Temple and Lehmann bounds for a Coulomb potential with an exponential well in the s wave

In the continuum in three dimensions, H = −½∇² + V(r) in atomic units, with V(r) = −1/r − 8e^(−r). Bound the lowest level E with ℓ = 0, using N-term polynomials in r times r e^(−2r) or in r² times r e^(−1.5r²) as reduced radial functions. Errors are relative to the binding energy.

Bounds are rounded outwards (lower ones down, upper ones up), and Temple's parameter ρ is rounded down. Errors and the gap come from the printed numbers.

Temple's bound, E ≥ ⟨H⟩ − σ²/(ρ − ⟨H⟩) with σ² = ⟨H²⟩ − ⟨H⟩², follows from (H − E)(H − ρ) ≥ 0. It needs a ρ above ⟨H⟩ and no higher than the rest of this sector's spectrum. Interval arithmetic shows V ≥ −0.004 − 3.94/r. That Coulomb potential, a constant plus ½[−b/r] with b = 7.88, adds ½[−b²/(2n + 2)²] to that constant for n nodes. It therefore has its second level at −0.004 + ½[−(7.88/4)²] ≈ −1.944, so take ρ = −2. For reference, node counting gives −4.1844113 < E < −4.1844112. The tables give the N-term Ritz upper bound, that state's variance and Temple bound, and Lehmann's lower bound. Brackets give errors from the middle of the node count's interval.

For u = r e^(−2r), Hu/u = 1/r − 2 − 8e^(−r). ⟨1/r⟩ = 2 and ⟨e^(−r)⟩ = 0.512, so ⟨H⟩ ≈ −4.09600. The square is 1/r² − 4/r + 4 − 16e^(−r)/r + 32e^(−r) + 64e^(−2r), so ⟨H²⟩ ≈ 8.00000 − 8.00000 + 4.00000 − 20.48000 + 16.38400 + 18.96296 ≈ 18.86696 and σ² ≈ 2.0897. Temple subtracts 2.0897/2.0960 ≈ 0.9970.
With u normalized and ru added, the matrices of 1, H and H² are S ≈ [[1, 0.75], [0.75, 0.75]], H ≈ [[−4.096, −2.9576], [−2.9576, −2.21608]] and G ≈ [[18.867, 10.1679], [10.1679, 10.6317]]. From the unrounded entries, Ritz's equation is λ² + 4.54229λ + 1.75822 ≈ 0. Lehmann's bound, the best Temple bound in the span, is the root below ρ of det(G − ρH − λ(H − ρS)), here λ² − 13.2131λ − 77.1126 ≈ 0.
N | Ritz | its σ² | its Temple bound | Lehmann
1 | −4.096 (2.1%) | 2.09 | −5.10 (22%) | −5.10 (22%)
2 | −4.115 (1.7%) | 3.32 | −5.69 (36%) | −4.39 (4.9%)
3 | −4.161 (0.56%) | 0.876 | −4.57 (9.2%) | −4.247 (1.5%)
4 | −4.1817 (0.065%) | 0.0544 | −4.207 (0.54%) | −4.1901 (0.14%)
6 | −4.184314 (0.0023%) | 0.0186 | −4.1929 (0.20%) | −4.1860 (0.038%)
8 | −4.184393 (0.00044%) | 0.00231 | −4.1855 (0.026%) | −4.18454 (0.0031%)
At N = 8 (80 ms), the Ritz state's innermost 1% of probability carries 85% of σ², and its outermost 1% carries 2%. The node count's ρ = −1.12 would take Lehmann's bound to −4.184483 (0.0017%).

For u = r e^(−1.5r²), Hu/u = −1/r + 4.5 − 4.5r² − 8e^(−r). ⟨1/r⟩ = 2√3/√π ≈ 1.95441, ⟨r²⟩ = 1/2 = 0.5 and ⟨e^(−r)⟩ ≈ 0.540462, so ⟨H⟩ ≈ −4.02811. The square is 1/r² − 9/r + 20.25 + 9r − 40.5r² + 20.25r⁴ + 16e^(−r)/r − 72e^(−r) + 72r²e^(−r) + 64e^(−2r), so ⟨H²⟩ ≈ 6.000000 − 17.589690 + 20.250000 + 5.863230 − 20.250000 + 8.437500 + 19.391284 − 38.913283 + 15.689745 + 19.968345 ≈ 18.84713 and σ² ≈ 2.6215. Temple subtracts 2.6215/2.0281 ≈ 1.293.
Adding r²u gives S ≈ [[1, 0.5], [0.5, 0.416667]], H ≈ [[−4.02811, −2.01978], [−2.01978, −0.968963]] and G ≈ [[18.8471, 8.96365], [8.96365, 5.1961]]. From the unrounded entries, Ritz's equation is λ² + 3.76540λ − 1.05841 ≈ 0. Lehmann's is λ² + 2.57750λ − 14.2664 ≈ 0.
N | Ritz | its σ² | its Temple bound | Lehmann
1 | −4.028 (3.7%) | 2.621 | −5.33 (27%) | −5.33 (27%)
2 | −4.028 (3.7%) | 2.61 | −5.32 (27%) | −5.28 (26%)
3 | −4.140 (1.1%) | 1.85 | −5.01 (20%) | −4.85 (16%)
4 | −4.145 (0.94%) | 1.81 | −4.99 (19%) | −4.85 (16%)
6 | −4.165 (0.46%) | 1.51 | −4.87 (16%) | −4.73 (13%)
8 | −4.172 (0.30%) | 1.33 | −4.79 (14%) | −4.67 (12%)
At N = 8 (1.8 s), the Ritz state's innermost 1% of probability carries 80% of σ², and its outermost 1% carries 1%.

With ρ = −2, the tables give at best −4.18454 ≤ E ≤ −4.184393, a gap of 0.0035%.